# Decoupling the two spins with squares of Cholesky vectors: two O–F σ bonds of oxygen difluoride

Oxygen difluoride (F₂O, SMILES FOF, with its heavy atoms numbered from the left). Bond lengths in Å: F1–O, O–F3 1.37. We keep 4 electrons in 4 delocalized RHF/cc-pVDZ orbitals, named by their main parts, and freeze the other 22. Filled in the mean field: 1 = σ(F1–O) + σ(O–F3), 2 = σ(F1–O) − σ(O–F3). Empty: 3 = σ*(F1–O) − σ*(O–F3), 4 = σ*(F1–O) + σ*(O–F3). The exchange integrals (pq|pq) listed below are rounded up, to keep the repulsion positive.

H = Σ h_pq E_pq + ½ Σ (pq|rs) (E_pq E_rs − δ_qr E_ps), where E_pq = a†_p↑ a_q↑ + a†_p↓ a_q↓. It is defined by these rounded integrals, in millihartree, with h_pq = h_qp and (pq|rs) = (qp|rs) = (rs|pq). Any others are zero.
h11 = −2910, h22 = −2648, h33 = −2004, h44 = −1913, h13 = 228, h24 = 147
(11|11) = 680, (11|22) = 619, (11|33) = 645, (11|44) = 597, (22|22) = 616, (22|33) = 593, (22|44) = 602, (33|33) = 644, (33|44) = 598, (44|44) = 653
(12|12) = 183, (13|13) = 174, (14|14) = 72, (23|23) = 110, (24|24) = 162, (34|34) = 110
(11|13) = −83, (11|24) = −29, (22|13) = −21, (22|24) = −20, (33|13) = −79, (33|24) = −29, (44|13) = −71, (44|24) = −91
(12|14) = 68, (12|23) = 102, (12|34) = 132, (13|24) = 138, (14|23) = 86, (14|34) = 56, (23|34) = 82

Proved bounds are rounded outwards, and the gaps between them come from the printed numbers. Means, estimates and other approximate numbers below are rounded one at a time, so a list of them can miss its exact total in the last digit, and one that shows as zero may just be small. The bounds and gains that are used to compare choices come from unrounded coefficients, so a proof with rounded ones can differ from them. Choices that are combined are tuned again together, so their gains do not simply add.

The aim is to bound the lowest energy E of 4 electrons from below. Every level has a state with two electrons of each spin. One spin then has 6 states, against 36 for both together. So the plan is to pay for the repulsion between opposite spins with squares, and to solve what is left for each spin exactly.

## A trial state

H is small enough to diagonalize numerically, so we use the ground state and its energy to choose a short trial state, allowing up to seven configurations and 26 determinants in all. For an upper bound, mix these configurations, where |2200⟩ means a†_1↑ a†_1↓ a†_2↑ a†_2↓ acting on the vacuum, and so on:
φ1 = |2200⟩
φ2 = |↑↓↑↓⟩ − |↑↓↓↑⟩ − |↓↑↑↓⟩ + |↓↑↓↑⟩
φ3 = |0220⟩
φ4 = |2002⟩
φ5 = |2020⟩
φ6 = |0202⟩
φ7 = |0022⟩
The determinant |2200⟩ has the energy −2·2910 − 2·2648 + 680 + 616 + 4·619 − 2·183 = −7710. By the Slater–Condon rules, the lower triangle of ⟨φi|H + 7710|φj⟩ is
φ1: 0
φ2: −448, 7692
φ3: 174, 252, 1818
φ4: 162, 252, 0, 1641
φ5: 110, 356, 183, 110, 1438
φ6: 72, 356, 110, 183, 0, 1941
φ7: 0, −448, 162, 174, 72, 110, 3345
Take ψ = 100 φ1 + 7 φ2 − 9 φ3 − 10 φ4 − 7 φ5 − 3 φ6 + 2 φ7. Then ⟨ψ|H + 7710|ψ⟩ = −762189 and ⟨ψ|ψ⟩ = 10439, so E ≤ −7710 − 762189/10439 ≤ −7783.0.

## The repulsion between the spins

For one spin, let δn1 be the occupation of orbital 1 less its value in φ1, let T12 = a†_1 a_2 + a†_2 a_1, and so on, and let X_pq be δn_p for p = q and T_pq for p < q. Then
H = −2534 + H↑ + H↓ + C, with C = Σ (pq|rs) X_pq↑ X_rs↓.
Here H↑ has all the terms that act only on up electrons, along with the mean field of the down electrons in φ1, and likewise H↓. Eliminate δn4, since the δn add up to zero, and factorize C by Cholesky's method, each time taking the largest remaining diagonal element among the T that excite φ1. With the vectors rounded, and their weights lowered to keep the rest positive,
C = 173 L1↑ L1↓ + 109 L2↑ L2↓ + 53 L3↑ L3↓ + 5 L4↑ L4↓ + C′
L1 = T13 − 0.07 δn1 + 0.29 δn2 − 0.05 δn3 + 0.79 T24
L2 = T23 + 0.93 T12 + 0.78 T14 + 0.75 T34
L3 = T24 + 1.32 δn1 + 0.58 δn2 + 1.27 δn3 + 0.02 T13
L4 = T14 − 1.95 T12 + 0.17 T23 − 1.37 T34
Exact elimination shows that the matrix of C′ is positive too, so C′ is a sum of more such terms.

## The plain squares

The square (L↑ + L↓)² shows that L↑ L↓ ≥ −½ L↑² − ½ L↓². Using this for every term cancels the repulsion within each spin too, and leaves each spin the one-electron operator
F = −2847 − 866.5 δn1 − 713.5 δn2 − 47 δn3 − 13.5 δn4 + 22 T13 + 29.5 T24
Its lowest eigenvalue, rounded down and checked in exact arithmetic, gives Onsager's bound, E ≥ −2534 − 2·2848.9 = −8231.8, which is about 448.8 below the upper bound. In φ1, each T_ia from a filled to an empty orbital has ⟨T_ia²⟩ = 1, so these squares have the mean Σ (ia|ia) = 174 + 72 + 110 + 162 = 518.

## Squares that nearly vanish

Let A be the anti-Hermitian partner of L, with a†_i a_a − a†_a a_i in place of each such T_ia, and no other terms. Then L + A annihilates φ1. For any w > 0 and any y,
w |L↑ + y A↑ + L↓/4w|² = ½ L↑ L↓ + w |L↑ + y A↑|² + L↓²/16w,
where |B|² = B†B, and the same square with the spins exchanged pays for the other half. The plain square has w = ¼ and y = 0. With y near 1, a larger w lowers φ1 less, but lowers the state that L excites more. Suppose that L has the weight K, and that the state excited by its first T lies Δ above φ1 in F. If nothing else mattered, the best values would be w = √(Δ² + K²)/4K and y = Δ/√(Δ² + K²), and would raise the bound by K + Δ − √(Δ² + K²).

That estimate takes each vector alone, and ignores all other states and terms. The last column is what each really adds to those above it, with every w and y tuned (computed, not proved).

| vector | K | Δ | estimated w | estimated gain | computed gain |
| --- | --- | --- | --- | --- | --- |
| L1 | 173 | 819.5 | 1.2 | 154.9 | 212.5 |
| L2 | 109 | 666.5 | 1.5 | 100.1 | 164.1 |
| L3 | 53 | 700 | 3.3 | 51.0 | 42.5 |
| L4 | 5 | 853 | 42.7 | 5.0 | 2.6 |

Treat L1, L2, L3 and L4, and keep the plain squares for the rest. Each spin is then left with the matrix F − Σ K (w |L + y A|² + L²/16w − ½ L²). Rounding can spoil the best w and y, so for a proof we tune them three times, with different safety margins, and keep the best rounded set.
Tuning gives (w, y) = (0.65, 0.91) for L1, (w, y) = (0.85, 1.02) for L2, (w, y) = (0.7, 1.03) for L3 and (w, y) = (0.82, 0.82) for L4. With one spin's occupations written in a row, the diagonal elements of its matrix are then about
1100: −2637, 1010: −2572, 0110: −2380, 1001: −2507, 0101: −2265, 0011: −2566
Its lowest eigenvector has a weight of about 0.96 on the mean field, and its lowest eigenvalue is at least −2638.2. So E ≥ −2534 − 2·2638.2 = −7810.4.

The lower bound is at most 27.4 below the upper bound. Evaluating each nonnegative part in ψ shows where that slack lies.

| part | slack |
| --- | --- |
| the squares for L1 | 3.9 |
| the squares for L2 | 2.5 |
| the squares for L3 | 4.9 |
| the squares for L4 | 1.0 |
| the plain squares for the rest of C | 7.5 |
| each spin's matrix, above its lowest eigenvalue | 7.6 |

## Recentring

Each spin can now move away from the mean field without paying for the repulsion between the two spins' displacements. To make it pay, measure each X from a new centre x. Then
C = Σ (pq|rs) [(X↑ − x)_pq (X↓ − x)_rs + x_pq (X↑ + X↓ − x)_rs].
Treat the first term as before, with the same A, and give each spin its own linear term and half of the constant. The best centres are the means of the X in the lowest state, or mixture of states, that results.

In the present eigenvector, the largest means are about −0.03 for δn2, −0.21 for T13 and −0.32 for T24. A numerical search leads to the centres −0.01 for δn1, −0.04 for δn2, 0.03 for δn3, 0.02 for δn4, 0.01 for T13 and −0.01 for T24.
Tuning gives (w, y) = (0.68, 0.91) for L1, (w, y) = (0.85, 1.02) for L2, (w, y) = (0.74, 1.03) for L3 and (w, y) = (0.82, 0.83) for L4. With one spin's occupations written in a row, the diagonal elements of its matrix are then about
1100: −2635, 1010: −2570, 0110: −2395, 1001: −2523, 0101: −2264, 0011: −2597
Its lowest eigenvector has a weight of about 0.97 on the mean field, and its lowest eigenvalue is at least −2635.6. So E ≥ −2534 − 2·2635.6 = −7805.2.

The lower bound is at most 22.2 below the upper bound. Evaluating each nonnegative part in ψ shows where that slack lies.

| part | slack |
| --- | --- |
| the squares for L1 | 3.2 |
| the squares for L2 | 2.5 |
| the squares for L3 | 4.8 |
| the squares for L4 | 0.9 |
| the plain squares for the rest of C | 7.4 |
| each spin's matrix, above its lowest eigenvalue | 3.4 |

## Result

So −7805.2 ≤ E ≤ −7783.0 is proved for this Hamiltonian. The window is 22.2 millihartree wide, against the 73 by which the upper bound lies below the mean-field determinant. Diagonalizing in floating point gives E ≈ −7784.5, which isn't part of the proof.

# The same method for two O–F σ bonds of oxygen difluoride with its F1–O and O–F3 bonds stretched to 1.55 Å

Oxygen difluoride (F₂O, SMILES FOF, with its heavy atoms numbered from the left), with its F1–O and O–F3 bonds stretched from 1.37 to 1.55 Å. We keep 4 electrons in 4 delocalized RHF/cc-pVDZ orbitals, named by their main parts, and freeze the other 22. Filled in the mean field: 1 = σ(F1–O) + σ(O–F3), 2 = σ(F1–O) − σ(O–F3). Empty: 3 = σ*(F1–O) − σ*(O–F3), 4 = σ*(F1–O) + σ*(O–F3). The exchange integrals (pq|pq) listed below are rounded up, to keep the repulsion positive.

H = Σ h_pq E_pq + ½ Σ (pq|rs) (E_pq E_rs − δ_qr E_ps), where E_pq = a†_p↑ a_q↑ + a†_p↓ a_q↓. It is defined by these rounded integrals, in millihartree, with h_pq = h_qp and (pq|rs) = (qp|rs) = (rs|pq). Any others are zero.
h11 = −2423, h22 = −2279, h33 = −1902, h44 = −1852, h13 = 207, h24 = 162
(11|11) = 587, (11|22) = 541, (11|33) = 574, (11|44) = 544, (22|22) = 544, (22|33) = 533, (22|44) = 550, (33|33) = 586, (33|44) = 556, (44|44) = 608
(12|12) = 153, (13|13) = 176, (14|14) = 75, (23|23) = 107, (24|24) = 169, (34|34) = 106
(11|13) = −72, (11|24) = −33, (22|13) = −19, (22|24) = −25, (33|13) = −76, (33|24) = −38, (44|13) = −71, (44|24) = −92
(12|14) = 72, (12|23) = 98, (12|34) = 119, (13|24) = 147, (14|23) = 88, (14|34) = 61, (23|34) = 82

The aim is to bound the lowest energy E of 4 electrons from below. Every level has a state with two electrons of each spin. One spin then has 6 states, against 36 for both together.

## A trial state

H is small enough to diagonalize numerically, so we use the ground state and its energy to choose a short trial state, allowing up to seven configurations and 26 determinants in all. For an upper bound, mix these configurations, where |2200⟩ means a†_1↑ a†_1↓ a†_2↑ a†_2↓ acting on the vacuum, and so on:
φ1 = |2200⟩
φ2 = |↑↓↑↓⟩ − |↑↓↓↑⟩ − |↓↑↑↓⟩ + |↓↑↓↑⟩
φ3 = |0220⟩
φ4 = |2002⟩
φ5 = |2020⟩
φ6 = |0022⟩
φ7 = |0202⟩
The determinant |2200⟩ has the energy −2·2423 − 2·2279 + 587 + 544 + 4·541 − 2·153 = −6415. By the Slater–Condon rules, the lower triangle of ⟨φi|H + 6415|φj⟩ is
φ1: 0
φ2: −470, 5010
φ3: 176, 182, 1101
φ4: 169, 182, 0, 1086
φ5: 107, 300, 153, 106, 882
φ6: 0, −470, 169, 176, 75, 2113
φ7: 75, 300, 106, 153, 0, 107, 1167
Take ψ = 100 φ1 + 11 φ2 − 15 φ3 − 15 φ4 − 11 φ5 + 5 φ6 − 6 φ7. Then ⟨ψ|H + 6415|ψ⟩ = −1312906 and ⟨ψ|ψ⟩ = 11116, so E ≤ −6415 − 1312906/11116 ≤ −6533.1.

## The repulsion between the spins

For one spin, let δn1 be the occupation of orbital 1 less its value in φ1, let T12 = a†_1 a_2 + a†_2 a_1, and so on, and let X_pq be δn_p for p = q and T_pq for p < q. Then
H = −2213 + H↑ + H↓ + C, with C = Σ (pq|rs) X_pq↑ X_rs↓.
Eliminate δn4, since the δn add up to zero, and factorize C by Cholesky's method, each time taking the largest remaining diagonal element among the T that excite φ1. With the vectors rounded, and their weights lowered to keep the rest positive,
C = 173 L1↑ L1↓ + 106 L2↑ L2↓ + 46 L3↑ L3↓ + 3 L4↑ L4↓ + C′
L1 = T13 − 0.01 δn1 + 0.3 δn2 − 0.03 δn3 + 0.84 T24
L2 = T23 + 0.92 T12 + 0.82 T14 + 0.77 T34
L3 = T24 + 1.29 δn1 + 0.5 δn2 + 1.24 δn3 + 0.04 T13
L4 = T14 − 2.14 T12 + 0.29 T23 − 1.59 T34
Exact elimination shows that the matrix of C′ is positive too, so C′ is a sum of more such terms.

## The plain squares

The square (L↑ + L↓)² shows that L↑ L↓ ≥ −½ L↑² − ½ L↓². Using this for every term cancels the repulsion within each spin too, and leaves each spin the one-electron operator
F = −2364.5 − 662.5 δn1 − 595.5 δn2 − 175.5 δn3 − 143 δn4 + 19.5 T13 + 27.5 T24
Its lowest eigenvalue, rounded down and checked in exact arithmetic, gives Onsager's bound, E ≥ −2213 − 2·2367 = −6947, which is about 413.9 below the upper bound. In φ1, each T_ia from a filled to an empty orbital has ⟨T_ia²⟩ = 1, so these squares have the mean Σ (ia|ia) = 176 + 75 + 107 + 169 = 527.

## Squares that nearly vanish

The last column is what each really adds to those above it, with every w and y tuned (computed, not proved).

| vector | K | Δ | estimated w | estimated gain | computed gain |
| --- | --- | --- | --- | --- | --- |
| L1 | 173 | 487 | 0.7 | 143.2 | 195.1 |
| L2 | 106 | 420 | 1.0 | 92.8 | 148.0 |
| L3 | 46 | 452.5 | 2.5 | 43.7 | 29.5 |
| L4 | 3 | 519.5 | 43.3 | 3.0 | 1.1 |

Treat L1, L2 and L3, and keep the plain squares for the rest.
Tuning gives (w, y) = (0.43, 0.82) for L1, (w, y) = (0.56, 0.96) for L2 and (w, y) = (0.49, 0.97) for L3. With one spin's occupations written in a row, the diagonal elements of its matrix are then about
1100: −2178, 1010: −2134, 0110: −2030, 1001: −2083, 0101: −1965, 0011: −2127
Its lowest eigenvector has a weight of about 0.93 on the mean field, and its lowest eigenvalue is at least −2181.1. So E ≥ −2213 − 2·2181.1 = −6575.2.

The lower bound is at most 42.1 below the upper bound.

| part | slack |
| --- | --- |
| the squares for L1 | 5.9 |
| the squares for L2 | 2.2 |
| the squares for L3 | 6.2 |
| the plain squares for the rest of C | 14.6 |
| each spin's matrix, above its lowest eigenvalue | 13.2 |

## Recentring

Each spin can now move away from the mean field without paying for the repulsion between the two spins' displacements. To make it pay, measure each X from a new centre x.

In the present eigenvector, the largest means are about −0.04 for δn2, −0.30 for T13 and −0.40 for T24. With every vector treated, and the centres tuned to suit, going back to the plain square would lose about 1.2 for L4 (computed, not proved). So treat the same vectors as before. For that choice, a numerical search leads to the centres −0.04 for δn1, −0.09 for δn2, 0.07 for δn3, 0.06 for δn4 and 0.01 for T13.
Tuning gives (w, y) = (0.47, 0.82) for L1, (w, y) = (0.55, 0.98) for L2 and (w, y) = (0.52, 0.98) for L3. With one spin's occupations written in a row, the diagonal elements of its matrix are then about
1100: −2175, 1010: −2129, 0110: −2043, 1001: −2093, 0101: −1959, 0011: −2157
Its lowest eigenvector has a weight of about 1.00 on the mean field, and its lowest eigenvalue is at least −2175.2. So E ≥ −2213 − 2·2175.2 = −6563.4.

The lower bound is at most 30.3 below the upper bound.

| part | slack |
| --- | --- |
| the squares for L1 | 4.0 |
| the squares for L2 | 2.7 |
| the squares for L3 | 6.1 |
| the plain squares for the rest of C | 14.2 |
| each spin's matrix, above its lowest eigenvalue | 3.3 |

## Result

So −6563.4 ≤ E ≤ −6533.1 is proved for this Hamiltonian. The window is 30.3 millihartree wide, against the 118.1 by which the upper bound lies below the mean-field determinant. Diagonalizing in floating point gives E ≈ −6534.4, which isn't part of the proof.

# The same method for two O–F σ bonds of oxygen difluoride with its F1–O and O–F3 bonds stretched to 2.15 Å

Oxygen difluoride (F₂O, SMILES FOF, with its heavy atoms numbered from the left), with its F1–O and O–F3 bonds stretched from 1.37 to 2.15 Å. We keep 4 electrons in 4 delocalized RHF/cc-pVDZ orbitals, named by their main parts, and freeze the other 22. Filled in the mean field: 1 = σ(F1–O) + σ(O–F3), 2 = σ(F1–O) − σ(O–F3). Empty: 3 = σ*(F1–O) − σ*(O–F3), 4 = σ*(F1–O) + σ*(O–F3). The exchange integrals (pq|pq) listed below are rounded up, to keep the repulsion positive.

H = Σ h_pq E_pq + ½ Σ (pq|rs) (E_pq E_rs − δ_qr E_ps), where E_pq = a†_p↑ a_q↑ + a†_p↓ a_q↓. It is defined by these rounded integrals, in millihartree, with h_pq = h_qp and (pq|rs) = (qp|rs) = (rs|pq). Any others are zero.
h11 = −1782, h22 = −1704, h33 = −1647, h44 = −1694, h13 = 189, h24 = 188
(11|11) = 467, (11|22) = 421, (11|33) = 465, (11|44) = 465, (22|22) = 428, (22|33) = 429, (22|44) = 449, (33|33) = 476, (33|44) = 468, (44|44) = 537
(12|12) = 118, (13|13) = 197, (14|14) = 71, (23|23) = 125, (24|24) = 182, (34|34) = 101
(11|13) = −82, (11|24) = −56, (22|13) = −2, (22|24) = −12, (33|13) = −55, (33|24) = −29, (44|13) = −93, (44|24) = −111
(12|14) = 65, (12|23) = 104, (12|34) = 105, (13|24) = 169, (14|23) = 91, (14|34) = 58, (23|34) = 93

The aim is to bound the lowest energy E of 4 electrons from below. Every level has a state with two electrons of each spin. One spin then has 6 states, against 36 for both together.

## A trial state

H is small enough to diagonalize numerically, so we use the ground state and its energy to choose a short trial state, allowing up to seven configurations and 26 determinants in all. For an upper bound, mix these configurations, where |2200⟩ means a†_1↑ a†_1↓ a†_2↑ a†_2↓ acting on the vacuum, and so on:
φ1 = |2200⟩
φ2 = |↑↓↑↓⟩ − |↑↓↓↑⟩ − |↓↑↑↓⟩ + |↓↑↓↑⟩
φ3 = |0220⟩
φ4 = |2002⟩
φ5 = |0022⟩
φ6 = |2020⟩
φ7 = |0202⟩
The determinant |2200⟩ has the energy −2·1782 − 2·1704 + 467 + 428 + 4·421 − 2·118 = −4629. By the Slater–Condon rules, the lower triangle of ⟨φi|H + 4629|φj⟩ is
φ1: 0
φ2: −520, 1722
φ3: 197, 82, 297
φ4: 182, 82, 0, 399
φ5: 0, −520, 182, 197, 630
φ6: 125, 238, 118, 101, 71, 180
φ7: 71, 238, 101, 118, 125, 0, 230
Take ψ = 50 φ1 + 14 φ2 − 18 φ3 − 15 φ4 + 17 φ5 − 14 φ6 − 10 φ7. Then ⟨ψ|H + 4629|ψ⟩ = −1435457 and ⟨ψ|ψ⟩ = 4418, so E ≤ −4629 − 1435457/4418 ≤ −4953.9.

## The repulsion between the spins

For one spin, let δn1 be the occupation of orbital 1 less its value in φ1, let T12 = a†_1 a_2 + a†_2 a_1, and so on, and let X_pq be δn_p for p = q and T_pq for p < q. Then
H = −1737 + H↑ + H↓ + C, with C = Σ (pq|rs) X_pq↑ X_rs↓.
Eliminate δn4, since the δn add up to zero, and factorize C by Cholesky's method, each time taking the largest remaining diagonal element among the T that excite φ1. With the vectors rounded, and their weights lowered to keep the rest positive,
C = 193 L1↑ L1↓ + 124 L2↑ L2↓ + 39 L3↑ L3↓ + 4 L4↑ L4↓ + C′
L1 = T13 + 0.06 δn1 + 0.46 δn2 + 0.19 δn3 + 0.86 T24
L2 = T23 + 0.83 T12 + 0.73 T14 + 0.74 T34
L3 = T24 + 1.15 δn1 + 0.58 δn2 + 1.29 δn3 + 0.08 T13
L4 = T14 − 2.06 T12 + 0.1 T23 − 1.83 T34
Exact elimination shows that the matrix of C′ is positive too, so C′ is a sum of more such terms.

## The plain squares

The square (L↑ + L↓)² shows that L↑ L↓ ≥ −½ L↑² − ½ L↓². Using this for every term cancels the repulsion within each spin too, and leaves each spin the one-electron operator
F = −1733.5 − 432.5 δn1 − 432.5 δn2 − 308.5 δn3 − 311.5 δn4 + 8.5 T13 + 34.5 T24
Its lowest eigenvalue, rounded down and checked in exact arithmetic, gives Onsager's bound, E ≥ −1737 − 2·1743.3 = −5223.6, which is about 269.7 below the upper bound. In φ1, each T_ia from a filled to an empty orbital has ⟨T_ia²⟩ = 1, so these squares have the mean Σ (ia|ia) = 197 + 71 + 125 + 182 = 575.

## Squares that nearly vanish

The last column is what each really adds to those above it, with every w and y tuned (computed, not proved).

| vector | K | Δ | estimated w | estimated gain | computed gain |
| --- | --- | --- | --- | --- | --- |
| L1 | 193 | 124 | 0.3 | 87.6 | 112.0 |
| L2 | 124 | 124 | 0.4 | 72.6 | 36.1 |
| L3 | 39 | 121 | 0.8 | 32.9 | 5.4 |
| L4 | 4 | 121 | 7.6 | 3.9 | 0.0 |

Treat L1, L2 and L3, and keep the plain squares for the rest.
Tuning gives (w, y) = (0.26, 0.35) for L1, (w, y) = (0.39, 0.36) for L2 and (w, y) = (0.26, 0.42) for L3. With one spin's occupations written in a row, the diagonal elements of its matrix are then about
1100: −1642, 1010: −1653, 0110: −1631, 1001: −1632, 0101: −1623, 0011: −1643
Its lowest eigenvector has a weight of about 0.07 on the mean field, and its lowest eigenvalue is at least −1666.9. So E ≥ −1737 − 2·1666.9 = −5070.8.

The lower bound is at most 116.9 below the upper bound.

| part | slack |
| --- | --- |
| the squares for L1 | 15.3 |
| the squares for L2 | 13.7 |
| the squares for L3 | 14.4 |
| the plain squares for the rest of C | 23.5 |
| each spin's matrix, above its lowest eigenvalue | 49.9 |
| rounding of the total and of the rows above | 0.1 |

## Recentring

Each spin can now move away from the mean field without paying for the repulsion between the two spins' displacements. To make it pay, measure each X from a new centre x.

In the present eigenvector, the largest means are about −0.82 for δn1, 0.82 for δn3 and −0.99 for T24. With every vector treated, and the centres tuned to suit, going back to the plain square would lose about 0.2 for L4 (computed, not proved). So treat the same vectors as before. For that choice, a numerical search leads to the centres −0.21 for δn1, −0.4 for δn2, 0.45 for δn3, 0.16 for δn4, 0.29 for T13 and −0.25 for T24.
Tuning gives (w, y) = (0.28, 0.38) for L1, (w, y) = (0.27, 0.48) for L2 and (w, y) = (0.33, 0.68) for L3. With one spin's occupations written in a row, the diagonal elements of its matrix are then about
1100: −1633, 1010: −1635, 0110: −1621, 1001: −1621, 0101: −1590, 0011: −1633
Its lowest eigenvector has a weight of about 0.24 on the mean field, and its lowest eigenvalue is at least −1638.9. So E ≥ −1737 − 2·1638.9 = −5014.8.

The lower bound is at most 60.9 below the upper bound.

| part | slack |
| --- | --- |
| the squares for L1 | 11.4 |
| the squares for L2 | 4.5 |
| the squares for L3 | 13.5 |
| the plain squares for the rest of C | 18.9 |
| each spin's matrix, above its lowest eigenvalue | 12.5 |
| rounding of the total and of the rows above | 0.1 |

## Result

So −5014.8 ≤ E ≤ −4953.9 is proved for this Hamiltonian. The window is 60.9 millihartree wide, against the 324.9 by which the upper bound lies below the mean-field determinant. Diagonalizing in floating point gives E ≈ −4970.9, which isn't part of the proof.